Saturation field of competing exchange on the triangular kagome lattice with centred dodecagons, J = (1, 1, 1, −3)

Spins 1/2 sit on the infinite triangular kagome lattice with centred dodecagons. Its 2D cell has ten sites (A, B1 to B3, C1 to C6), and C4(−1,1) is C4 shifted by (−1,1) cells. Each cell's 30 bonds form four symmetry classes:
class 1, J₁ = 1: B1–C1, B1–C2, B1–C3, B1–C4, B2–C1, B2–C4(−1,1), B2–C5, B2–C6(−1,1), B3–C2(0,−1), B3–C3, B3–C5(0,−1), B3–C6 (making a connected net)
class 2, J₂ = 1: C1–C2, C1–C5, C2–C5, C3–C4, C3–C6, C4–C6 (making triangles)
class 3, J₃ = 1: A–B1, A–B1(−1,0), A–B2, A–B2(0,−1), A–B3, A–B3(−1,1) (spokes, making a connected net)
class 4, J₄ = −3: A–C1, A–C2(−1,0), A–C3, A–C4(−1,0), A–C5(0,−1), A–C6(−1,1) (spokes, making six-arm stars)
H = Σ J Sᵢ·Sⱼ − h Σ Sᶻᵢ counts each bond once, with ħ = 1. Bound h*, the least h at which the fully polarized state is a ground state.

Bounds are rounded outwards (lower ones down, upper ones up). Gaps come from the printed bounds.

Let p₁, p₂, p₃, p₄ average the singlet projector Π = 1/4 − S·S by class, and n average ν = 1/2 − Sᶻ. A cell's energy exceeds the polarized state's by −12p₁ − 6p₂ − 6p₃ + 18p₄ + 10hn. Since 0 ≤ Πᵢⱼ ≤ νᵢ + νⱼ, and the antiferromagnetic couplings sum to 6 at A, 6 at B1 and 4 at C1, h* ≤ 6.

Give a magnon, or one flipped spin, the amplitudes u = −3, 5, 5, 5, −2, −2, −2, −2, −2, −2 on A, B1, B2, B3, C1, C2, C3, C4, C5, C6 in every cell. A bond's Π is then (Δu)²/2, and by class Σ(Δu)² is 12 × 7² = 588, 0, 6 × 8² = 384 and 6 × 1² = 6. So h* ≥ (588 + 384 − 3 × 6)/(2 × 108) = 53/12 > 4.416.

This optimized state lies below the polarized one for h under its entry, by interval arithmetic.
state | h* ≥
one magnon, with Bloch phases (0°, 0°) per cell | 4.419
A search for compact bound states of two, three or four magnons found none that beats one magnon.

Spread the coefficients of −12p₁ − 6p₂ − 6p₃ + 18p₄ + 10hn over a cluster to make an operator W, perhaps with added terms whose weights cancel over equivalent places. If W ≥ 0, then summing its symmetry copies shows that no state lies below the polarized one, so h* ≤ h. Here is one of 12 clusters tried with tuned weights, the best trade-off of bound and simplicity in its size range:
I, a triangle with two of its seven neighbours: B1, C1, C2, A, A(1,0)
The table has the best h at which a search by Newton's method certified each, to 0.001, with the number of free weights in brackets.
cluster | sites | equal weights | tuned weights | added pair terms | added three-site terms | gap relative to 4.419 | seconds
I | 5 | 4.420 | none free | none free | none free | 0.023% | 0.1

At h = 4.42, number the sites of I from 1 to 5 and share out these weights evenly:
Π, class 1, total −12: −12 over 1–2, 1–3
Π, class 2, total −6: −6 over 2–3
Π, class 3, total −6: −6 over 1–4, 1–5
Π, class 4, total 18: 18 over 2–4, 3–5
ν, A sites, total 4.42: 4.42 over 4, 5
ν, B sites, total 13.26: 13.26 over 1
ν, C sites, total 26.52: 26.52 over 2, 3
With 1 to 5 flipped spins, W's lowest levels are 0.0011, 4.0, 8.5, 20, 44. Interval Cholesky factorization proves W ≥ 0.0010 outside the polarized state, where it vanishes, so h* ≤ 4.42.

So 4.419 ≤ h* ≤ 4.420. The two sides are only 0.001 apart.